Ground-state conditions that use the Hamiltonian: 4 electrons in 5 orbitals of the cation [CH2+]N=BO

The cation CH₃BNO⁺ (SMILES [CH2+]N=BO). Bond lengths in Å: C–N 1.25; C–H5 1.09. We keep 4 electrons in 5 localized RHF/6-31G* orbitals, and freeze the other 24. Filled in the mean field: 1 = σ(C–H5), 2 = π(C–N). Empty: 3 = π*(C–N), 4 = p(B), 5 = σ*(C–H5).

H = Σ h_pq E_pq + ½ Σ (pq|rs)(E_pq E_rs − δ_qr E_ps), where E_pq = a_p†a_q + b_p†b_q, and a and b annihilate up and down electrons. Our bounds are for this finite model, defined by these rounded integrals, with h_pq = h_qp, (pq|rs) = (qp|rs) = (rs|pq) and all others zero. All energies are in millihartree.
h11 = −2318, h22 = −1908, h33 = −1716, h44 = −902, h55 = −1376, h15 = −135, h23 = −91, h24 = 150, h34 = 68
(11|11) = 718, (11|22) = 333, (11|33) = 460, (11|44) = 181, (11|55) = 648, (22|22) = 522, (22|33) = 468, (22|44) = 324, (22|55) = 329, (33|33) = 546, (33|44) = 253, (33|55) = 441, (44|44) = 468, (44|55) = 181, (55|55) = 643
(12|12) = 9, (13|13) = 36, (15|15) = 156, (23|23) = 125, (24|24) = 41, (25|25) = 6, (34|34) = 14, (35|35) = 23
(11|15) = 17, (11|23) = 93, (11|24) = −40, (11|34) = −6, (22|15) = 62, (22|23) = −78, (22|24) = −71, (22|34) = 40, (33|15) = 104, (33|23) = 33, (33|24) = −69, (33|34) = 17, (44|15) = 19, (44|23) = −71, (44|24) = 35, (44|34) = 7, (55|15) = −16, (55|23) = 82, (55|24) = −40, (55|34) = −4
(12|13) = 18, (12|14) = −1, (12|25) = 6, (12|35) = 13, (12|45) = −1, (13|14) = −3, (13|25) = 12, (13|35) = 25, (13|45) = −2, (14|25) = −1, (14|35) = −2, (15|23) = 31, (15|24) = −12, (15|34) = −2, (23|24) = 15, (23|34) = −33, (24|34) = −17, (25|35) = 11, (25|45) = −1, (35|45) = −2

We want to raise a lower bound on the energy E of the lowest singlet by using that it is an eigenstate, and not just any state. The variational 2-RDM (two-electron reduced density matrix) lower bound, or bootstrap, is a semidefinite program. Its unknowns are the one- and two-body moments (expectation values), and it minimizes ⟨H⟩ under conditions that the true state meets. The moments that it finds, the minimizer, need not be those of any state. They can be taken real, and averaged over spin rotations and the changes of orbitals' signs that leave H unchanged. They obey the sum rules ⟨N⟩ = 4, ⟨E_pq N⟩ = 4⟨E_pq⟩ and ⟨S²⟩ = 0, with ⟨b_p†a_q S₊⟩ = 0 since S₊ = Σ a_p†b_p annihilates a singlet. The usual conditions are ⟨O†O⟩ ≥ 0 for every O that removes two electrons (the P condition), adds two (Q) or moves one (G), and each splits into a singlet and a triplet block by the spin of O. We first tried the removal, attachment and spin-flip conditions below on top of P, Q and G, with thresholds just under the exact ones, but together they closed under 1% of the gap. So, to give them more to do, we start with Q alone. At each step we try further conditions, going on to larger ones, up to a limit, if none gains much. We shortlist them by their results, and from that list keep the cheapest that gains at least half as much as the best.

For orbital 1, say, α1 = a1†a1, β1 = b1†b1, α1′ = 1 − α1, n1 = E11, m1 = 2 − n1, S1 is its spin, and z1, s1 and d1 project on zero, single and double occupation. A configuration lists the number of electrons in each orbital. The upper bound comes from a trial state, here the lowest singlet eigenvector, at −5934.591. Its main configurations, with their weights rounded down, are 22000 96.4%, 20200 2.1%, 02002 0.70%, 21100 0.27%, 11101 0.15%, 20020 0.06%. Numbers are computed in floating point unless they are called proved. Proved bounds are rounded outwards. Unproved energies and gains can be off by 1 in their last digit, as we round them so that they add up. Working uses the printed numbers, an expectation value given without working uses the unrounded moments, and a 0 may be a small number rounded.

If O takes the state into sectors whose energies are all at least E + Δ, then ⟨O†[H, O]⟩ ≥ Δ⟨O†O⟩. With O a combination of single annihilators (removal) or creators (attachment), this is a matrix condition on the two-body moments, as in the extended Koopmans theorem. For spin flips, O is a combination of the a_p†b_q, and we add the same inequality for O†, which cancels the three-body terms.

We need proved thresholds Δ. The trial state proves E ≤ −5934.590, and P, Q and G prove these bounds on the neighbouring sectors, all rounded outwards.
Removing an electron gives a doublet, at least −5209.800. So removal energies are at least −5209.800 − (−5934.590) ≥ 724.
Adding an electron gives a doublet, at least −6065.469. So attachment energies are at least −6065.469 − (−5934.590) ≥ −131.
Flipping a spin gives a triplet, at least −5712.380. So spin-flip energies are at least −5712.380 − (−5934.590) ≥ 222.

Step 1. Q alone gives −8322.197, which leaves a gap of 2387.606. We show a few of the moments, rounded, in units of 10⁻³. We mostly pick ones that differ a lot from the trial state's, or that a test below depends on.
moment | meaning | trial state | minimizer
d3 | π*(C–N) doubly occupied | 23 | 885
d4 | p(B) doubly occupied | 1 | −1882
d5 | σ*(C–H5) doubly occupied | 7 | −1954
n3 | electrons in π*(C–N) | 50 | 1885
n4n5 | electrons in p(B) times electrons in σ*(C–H5) | 0 | 6525
S4·S5 | spin correlation of p(B) and σ*(C–H5) | 0 | −2129
E43 | an electron from π*(C–N) to p(B) | −1 | −561
Against the trial state, the minimizer changes the terms of H that move no electrons by −2190.68. Among the others, it saves most on moving an electron from π*(C–N) to p(B) (−179.21), then an electron from σ(C–H5) to σ*(C–H5) (−83.64).

The largest Δ at which each condition holds in the trial state is 732 for removal, −104 for attachment and 229 for spin flips, and in the minimizer 294, 483 and 0. That leaves out the eigenvectors of the right-hand side's matrix with eigenvalues under 0.0001.

At each step we search separately for broken removal, attachment and spin-flip inequalities, and reserve up to two numbered tests for them in this step, and up to one in each later step, even if other kinds of test promise more. To find the other numbered tests, we scan thousands of simple inequalities at the minimizer, and pick a few that it breaks, favouring short ones with a large estimated gain.

(1) This tests the energy of removing an electron from π*(C–N), with O = b3. We write out the commutator's largest terms, with the moments as plain numbers, and add the others last.
⟨O†[H, O]⟩ = ⟨−546 d3 − 214.75 n3n5 − 123 n3n4 − 104 E51n3 − 62 E43 + 10.5 n3 + 221 m1n3 + …⟩ = −546(0.8847) − 214.75(−1.568) − 123(−1.9949) − 104(−0.733) − 62(−0.5613) + 10.5(1.8847) + 221(0.086) + 12.75 ≈ 261.63
⟨O†O⟩ = ⟨½ n3⟩ = 0.9423
With Δ = 724, ⟨O†[H, O]⟩ − Δ⟨O†O⟩ = 261.63 − 724(0.9423) ≈ −420.6, which is impossible. The trial state gives 10.84.

(2) This tests the energy of flipping a spin in p(B) and σ*(C–H5), with O = −a4†b4 + a5†b5.
⟨[O†, [H, O]]⟩ = ⟨−104 E51n3 − 124 E43 − 19 E51n4 + (28/3) E43n5 + (100/3) E51E42 − 17 n3E43 − 25 E31E53 + …⟩ = −104(−0.733) − 124(−0.5613) − 19(1.0735) + (28/3)(1.7218) + (100/3)(0.3893) − 17(−0.5613) − 25(0.348) + (−13.56) ≈ 141.77
⟨O†O + OO†⟩ = ⟨n4 + n5 − 2 d4 − 2 d5 − (8/3) S4·S5⟩ = 11.5142
With Δ = 222, ⟨[O†, [H, O]]⟩ − Δ⟨O†O + OO†⟩ = 141.77 − 222(11.5142) ≈ −2414.38, which is impossible. The trial state gives 2.1.

(3) X = n5 − 2 n4 takes integer values, so X² ≥ X.
⟨X⟩ = ⟨n5 − 2 n4⟩ = −954 − 2(−882) = 810
⟨X²⟩ = ⟨4 n4 + n5 + 8 d4 + 2 d5 − 4 n4n5⟩ = 4(−882) + (−954) + 8(−1882) + 2(−1954) − 4(6525) = −49546
⟨½X(X − 1)⟩ = ½(−49546) − ½(810) = −25178, which is impossible. The trial state gives 14.4.

Erdahl's T1 condition is ⟨O†O + OO†⟩ ≥ 0 for any sum O of products of three annihilators. The three-body terms cancel. Braces limit O to some orbitals. We can ask that a few orbitals have a positive reduced density matrix, with only the electron numbers and spins that the other orbitals can complete. Its higher moments are new unknowns, shared with any other condition on those orbitals.
A condition's cost is its number of Lagrange multipliers: one for an equation or inequality, and r(r + 1)/2 for each spin block with r rows, which makes 1000 for P, Q and G. Its least eigenvalue is that of its matrix at the current minimizer, in the moments' units, with a row for each distinct product of operators. Its gain is the rise in the bound when we add it and solve again. A density matrix has a row for each allowed state. Higher moments are chosen to make the least eigenvalue as large as possible, even where kept conditions share them.
To search for good orbitals for a type of condition, we estimate the gains of many choices, solve with up to three of the most promising, and list the best. Other candidates may just take the orbitals of a numbered test. In all we solve with 15 conditions, and list 12. From a long list like this one we also drop some at random, but never the best of all.
condition | cost | least eigenvalue | gain
(1) alone | 1 | – | 316.381
(2) alone | 1 | – | 906.290
(3) alone | 1 | – | 793.671
density matrix of {4,5} | 15 | −1414 | 1623.602
removal energies ≥ 724 | 15 | – | 512.093
attachment energies ≥ −131 | 15 | – | 0.000
T1 on {1,4,5} | 37 | −1996 | 1533.255
triplet P | 55 | −500 | 1450.763
singlet P | 120 | −1992 | 2063.437
spin-flip energies ≥ 222 | 325 | – | 925.201
singlet G | 325 | −5984 | 2372.321
triplet G | 325 | −2992 | 2225.214
We keep the density matrix of {4,5}, and the gap falls to 764.004.

Step 2.
moment | meaning | trial state | minimizer
m2 | holes in π(C–N) | 50 | 377
n3 | electrons in π*(C–N) | 50 | 396
E32 | an electron from π(C–N) to π*(C–N) | 62 | 170
E43² | a pair from π*(C–N) to p(B) | 7 | −999
E32n5 | an electron from π(C–N) to π*(C–N), times electrons in σ*(C–H5) | 1 | −1448

(4) This tests the energy of flipping a spin in π*(C–N) and p(B), with O = a3†b4 + a4†b3 + a4†b4.
⟨[O†, [H, O]]⟩ = ⟨518 E43² − (760/3) E43n5 + (734/3) E32n4 + (557/3) E42n3 + (664/3) E42E34 + 256 E43n4 − 166 E51n3 + …⟩ = 518(−0.999) − (760/3)(1.8144) + (734/3)(1.4921) + (557/3)(1.0423) + (664/3)(−0.8046) + 256(−0.586) − 166(−0.8088) + 585.8 ≈ −26.58
⟨O†O + OO†⟩ = ⟨n3 + 2 n4 − 2 d4 − n3n4 + (4/3) S3·S4 + 2 E43 − 4 E43n4 − 2 E43²⟩ = 3.1814
With Δ = 222, ⟨[O†, [H, O]]⟩ − Δ⟨O†O + OO†⟩ = −26.58 − 222(3.1814) ≈ −732.85, which is impossible. The trial state gives 22.86.

(5) This tests the amplitude for moving an electron from π(C–N) to π*(C–N) with the G operators u = a2†a5 and v = a3†a5.
⟨u†u⟩ = ⟨α2′α5⟩ = ⟨¼ m2n5 − ⅓ S2·S5⟩ = ¼(−259) − ⅓(−17) ≈ −59, which is already impossible
⟨v†v⟩ = ⟨α3′α5⟩ = ⟨½ n5 − ¼ n3n5 − ⅓ S3·S5⟩ = ½(0) − ¼(−45) − ⅓(39) = −1.75, which is already impossible
⟨u†v⟩ = ⟨−a3†a2α5⟩ = ⟨−⅙ E32n5 + ⅙ E52E35⟩ = −⅙(−1448) + ⅙(717) ≈ 361
For O = u − v, ⟨O†O⟩ = −59 + (−1.75) − 2(361) ≈ −783, which is impossible. The trial state gives 8.8.

Doublet or quartet limits O to that spin. The stability condition is ⟨[O†, [H, O]]⟩ ≥ 0 for every combination O of the E_pq, which keeps N and S and so can't lower the energy.
We solve with 14 conditions, and list 12.
condition | cost | least eigenvalue | gain
(4) alone | 1 | – | 4.790
attachment energies ≥ −131 | 15 | – | 0.000
removal energies ≥ 724 | 15 | – | 32.581
T1 on {2,3,4} | 37 | −1080 | 424.698
quartet T1 | 55 | −477 | 473.106
triplet P | 55 | −477 | 473.106
density matrix of {2,3,5} | 91 | −118 | 264.049
singlet P | 120 | −1395 | 439.838
triplet G | 325 | −1640 | 616.053
spin-flip energies ≥ 222 | 325 | – | 108.935
stability condition | 325 | – | 0.000
singlet G | 325 | −2595 | 748.914
The last addition has cut the gain of removal energies ≥ 724 from 512.093 to 32.581. We keep T1 on {2,3,4}, and the gap falls to 339.306.

Step 3.
moment | meaning | trial state | minimizer
m2 | holes in π(C–N) | 50 | 374
m2n5 | holes in π(C–N) times electrons in σ*(C–H5) | 3 | 690
S3·S4 | spin correlation of π*(C–N) and p(B) | 0 | −181
E43 | an electron from π*(C–N) to p(B) | −1 | −1033
E43n4 | an electron from π*(C–N) to p(B), times electrons in p(B) | 0 | −498

(6) This tests the energy of removing an electron from π*(C–N) and p(B), with O = −b3 + b4.
⟨O†[H, O]⟩ = ⟨315 E43n5 − 356 E43m2 + 360.5 E43n4 − 216.25 n3n5 + 379.5 n3E43 − 106 E51n3 − 240 n3n4 + …⟩ = 315(1.4776) − 356(−0.6401) + 360.5(−0.498) − 216.25(0.6557) + 379.5(−0.339) − 106(−1.0859) − 240(−0.4413) + 180.81 ≈ 645.17
⟨O†O⟩ = ⟨½ n3 + ½ n4 − E43⟩ = 1.2347
With Δ = 724, ⟨O†[H, O]⟩ − Δ⟨O†O⟩ = 645.17 − 724(1.2347) ≈ −248.75, which is impossible. The trial state gives 11.61.

(7) An odd number of electrons in σ(C–H5), π(C–N) and σ*(C–H5) leaves a net spin. With Y = m1 + m2 − n5 − 1 and T = S1 − S2 + S5, Y + 2Tz is odd, so its square is at least 1, and averaging over rotations gives 3Y² + 4T² ≥ 3.
⟨Y²⟩ = ⟨1 − m1 − m2 + 3 n5 + 2 z1 + 2 z2 + 2 d5 + 2 m1m2 − 2 m1n5 − 2 m2n5⟩ = 1000 − 146 − 374 + 3(117) + 2(38) + 2(130) + 2(0) + 2(3) − 2(200) − 2(690) = −607
⟨T²⟩ = ⟨¾ s1 + ¾ s2 + ¾ s5 − 2 S1·S2 + 2 S1·S5 − 2 S2·S5⟩ = ¾(69) + ¾(115) + ¾(117) − 2(−2) + 2(−26) − 2(5) ≈ 168
⟨3Y² + 4T² − 3⟩ = 3(−607) + 4(168) − 3000 = −4149, which is impossible. The trial state gives 11.6.

We solve with 14 conditions, and list 12.
condition | cost | least eigenvalue | gain
(6) alone | 1 | – | 46.273
(7) alone | 1 | – | 42.340
removal energies ≥ 724 | 15 | – | 64.558
attachment energies ≥ −131 | 15 | – | 35.226
(7) for every choice of orbitals | 30 | – | 62.589
T1 on {1,2,5} | 37 | −314 | 93.973
triplet P | 55 | −488 | 197.640
quartet T1 | 55 | −488 | 197.640
singlet P | 120 | −1120 | 269.641
spin-flip energies ≥ 222 | 325 | – | 132.854
triplet G | 325 | −1518 | 307.788
singlet G | 325 | −1709 | 329.462
The last addition has raised the gain of removal energies ≥ 724 from 32.581 to 64.558. We keep triplet P, and the gap falls to 141.666.

Step 4.
moment | meaning | trial state | minimizer
m1 | holes in σ(C–H5) | 18 | 151
n3 | electrons in π*(C–N) | 50 | 210
m1n3 | holes in σ(C–H5) times electrons in π*(C–N) | 5 | 198
E51 | an electron from σ(C–H5) to σ*(C–H5) | −12 | −71
E53² | a pair from π*(C–N) to σ*(C–H5) | 4 | −1780
Against the trial state, the minimizer changes the terms of H that move no electrons by +147.55. Among the others, it saves most on moving an electron from σ(C–H5) to σ*(C–H5) (−86.67), then a pair from σ(C–H5) to σ*(C–H5) (−52.86), then a pair from π*(C–N) to σ*(C–H5) (−41.05).
With K = n3 + n4 + n5 electrons excited, ⟨K(K − 1)⟩/⟨K⟩ would be 1 for double excitations alone. It is 0.98 in the trial state and 1.16 in the minimizer, whose excitations come in larger bunches.

(8) This tests the energy of flipping a spin in π*(C–N) and σ*(C–H5), with O = a3†b5 + a5†b3.
⟨[O†, [H, O]]⟩ = ⟨307 E53² − 265 E31E35 + 437 n3 + 256 E51n5 − 120 E51² − 184 E51n3 + 120 E31² + …⟩ = 307(−1.7802) − 265(−0.3851) + 437(0.2101) + 256(0.3558) − 120(−0.5082) − 184(−0.2989) + 120(0.4582) + 63.96 ≈ −26.65
⟨O†O + OO†⟩ = ⟨n3 + n5 − n3n5 + (4/3) S3·S5 − 2 E53²⟩ = 3.721
With Δ = 222, ⟨[O†, [H, O]]⟩ − Δ⟨O†O + OO†⟩ = −26.65 − 222(3.721) ≈ −852.71, which is impossible. The trial state gives 57.08.

(9) An orbital that is empty or doubly occupied acts as a spin ½ (Anderson's pseudospin), which adding a pair flips. W = ¼[(n3 − 1)(n5 − 1) − (E35² + E53²)] is a product of the pseudospins of π*(C–N) and σ*(C–H5). It is ¼ or −¾ if neither is singly occupied, and otherwise 0. So W ≤ ¼(1 − s3).
⟨¼(1 − s3) − W⟩ = ⟨¼ n5 + ½ d3 − ¼ n3n5 + ½ E53²⟩ = ¼(16) + ½(33) − ¼(42) + ½(−1780) = −880, which is impossible. The trial state gives 17.1.

We solve with 13 conditions, and list 11.
condition | cost | least eigenvalue | gain
(9) alone | 1 | – | 24.704
(8) alone | 1 | – | 15.221
T1 on {1,5} | 3 | −51 | 2.867
density matrix of {3,5} | 15 | −440 | 27.208
attachment energies ≥ −131 | 15 | – | 0.000
removal energies ≥ 724 | 15 | – | 0.081
quartet T1 | 55 | 0 | 0.000
singlet P | 120 | −874 | 117.421
spin-flip energies ≥ 222 | 325 | – | 48.064
triplet G | 325 | −859 | 113.991
singlet G | 325 | −916 | 133.974
We keep singlet P, and the gap falls to 24.245.

Step 5.
moment | meaning | trial state | minimizer
m1m2 | holes in σ(C–H5) times holes in π(C–N) | 3 | 79
m2n5 | holes in π(C–N) times electrons in σ*(C–H5) | 3 | 80
n3n5 | electrons in π*(C–N) times electrons in σ*(C–H5) | 3 | 75
E51² | a pair from σ(C–H5) to σ*(C–H5) | −169 | −282
E51E32 | electrons from σ(C–H5) to σ*(C–H5) and from π(C–N) to π*(C–N) | −57 | −537
⟨K(K − 1)⟩/⟨K⟩ is 2.54, against 0.98 in the trial state.

T2 is like T1, but for products of a creator followed by two annihilators. T2′ extends T2 by letting each of its two squares add its own single annihilators, on any of the same orbitals, to O.
(10) This tests the amplitude for moving two electrons from σ(C–H5) and π(C–N) to π*(C–N) and σ*(C–H5) with the T2′ operators u = a5, v = a3†a1a2, w = b3†a1b2 and x = b5†a1b1, writing (u,v) for ⟨u†v + vu†⟩.
⟨u†u⟩ = ⟨α5⟩ = ⟨½ n5⟩ = ½(41) = 20.5
(v,v) = ⟨α1α2α3′ + α1′α2′α3⟩ = ⟨1 − ½ m1 − ½ m2 − ½ n3 + ¼ m1m2 + ¼ m1n3 + ¼ m2n3 + ⅓ S1·S2 − ⅓ S1·S3 − ⅓ S2·S3⟩ = 1000 − ½(41) − ½(60) − ½(57) + ¼(79) + ¼(78) + ¼(109) + ⅓(1) − ⅓(0) − ⅓(−4) ≈ 989
(w,w) = ⟨α1β2β3′ + α1′β2′β3⟩ = ⟨1 − ½ m1 − ½ m2 − ½ n3 + ¼ m1m2 + ¼ m1n3 + ¼ m2n3 − ⅓ S1·S2 + ⅓ S1·S3 − ⅓ S2·S3⟩ = 1000 − ½(41) − ½(60) − ½(57) + ¼(79) + ¼(78) + ¼(109) − ⅓(1) + ⅓(0) − ⅓(−4) = 988.5
(x,x) = ⟨α1β1β5′ + α1′β1′β5⟩ = ⟨1 − m1 − ½ n5 + z1 + ½ m1n5⟩ = 1000 − 41 − ½(41) + 22 + ½(81) = 1001
⟨u†v⟩ = ⟨a3†a5†a2a1⟩ = ⟨⅙ E31E52 − ⅙ E51E32⟩ = ⅙(276) − ⅙(−537) = 135.5
⟨u†w⟩ = ⟨−a5†b3†b2a1⟩ = ⟨−⅙ E31E52 − ⅓ E51E32⟩ = −⅙(276) − ⅓(−537) = 133
⟨u†x⟩ = ⟨−a5†b5†b1a1⟩ = ⟨−½ E51²⟩ = −½(−282) = 141
(v,w) = ⟨a2†b3†b2a3⟩ = ⟨−⅔ S2·S3⟩ = −⅔(−4) ≈ 2.7
(v,x) = ⟨a2†b5†b1a3⟩ = ⟨⅙ E21E53 + ⅓ E51E23⟩ = ⅙(2) + ⅓(−5) ≈ −1.3
(w,x) = ⟨−b2†b5†b3b1⟩ = ⟨−⅙ E21E53 + ⅙ E51E23⟩ = −⅙(2) + ⅙(−5) ≈ −1.2
For O = 10u − v − w − x and R = −v − w − x, ⟨O†O + RR†⟩ = 100(20.5) + 989 + 988.5 + 1001 − 20(135.5) − 20(133) − 20(141) + 2(2.7) + 2(−1.3) + 2(−1.2) ≈ −3161, which is impossible. The trial state gives 1504. Mixing in 3161/4665 ≈ 68% of the trial state would repair it, so alone it can close at most that much of the gap.

We solve with 11 conditions, and list 9.
condition | cost | least eigenvalue | gain
(10) alone | 1 | – | 7.757
T1 on {1,2} | 3 | 987 | 0.000
(10) with any coefficients | 10 | −34 | 13.145
attachment energies ≥ −131 | 15 | – | 0.000
removal energies ≥ 724 | 15 | – | 0.000
quartet T1 | 55 | 0 | 0.000
triplet G | 325 | −5.3 | 0.903
spin-flip energies ≥ 222 | 325 | – | 0.048
singlet G | 325 | −141 | 20.144
We keep (10) with any coefficients, and the gap falls to 11.100.

How much does the threshold matter? The least spin-flip energy, from the sectors' lowest eigenvalues, is 229.0. We impose the spin-flip condition with several thresholds, valid or not.
Δ | bound at the start | with our other additions
172 | −7409.459 | −5945.691
222 | −7396.996 | −5945.515
234 | −7394.611 | −5944.841
279 | −7378.649 | over 100 above the trial state
329 | −7318.323 | over 100 above the trial state
From Δ = 279 on, a result lies above the trial state's −5934.591. So a threshold that is only guessed can give a false bound.

Our five additions cost 237. Leaving out each addition in turn would lose 0.293, 2.643, 50.494, 118.846 and 13.145. For comparison, P, Q and G leave 1.628 alone, or 0.002 with all of T2′.

For the conditions that we kept, the Lagrange multipliers write H as a constant plus terms with nonnegative expectation values (a sum-of-squares certificate, too long to print). Rounding them and the trial state, checking in exact arithmetic and rounding the result outwards proves −5945.691 ≤ E ≤ −5934.590.
Evaluating the certificate in the trial state shows where the remaining gap is, rounded so as to add up: 1.643 in Q, 0.258 in the density matrix of {4,5}, 0.228 in T1 on {2,3,4}, 4.316 in triplet P, 2.593 in singlet P and 2.062 in (10) with any coefficients.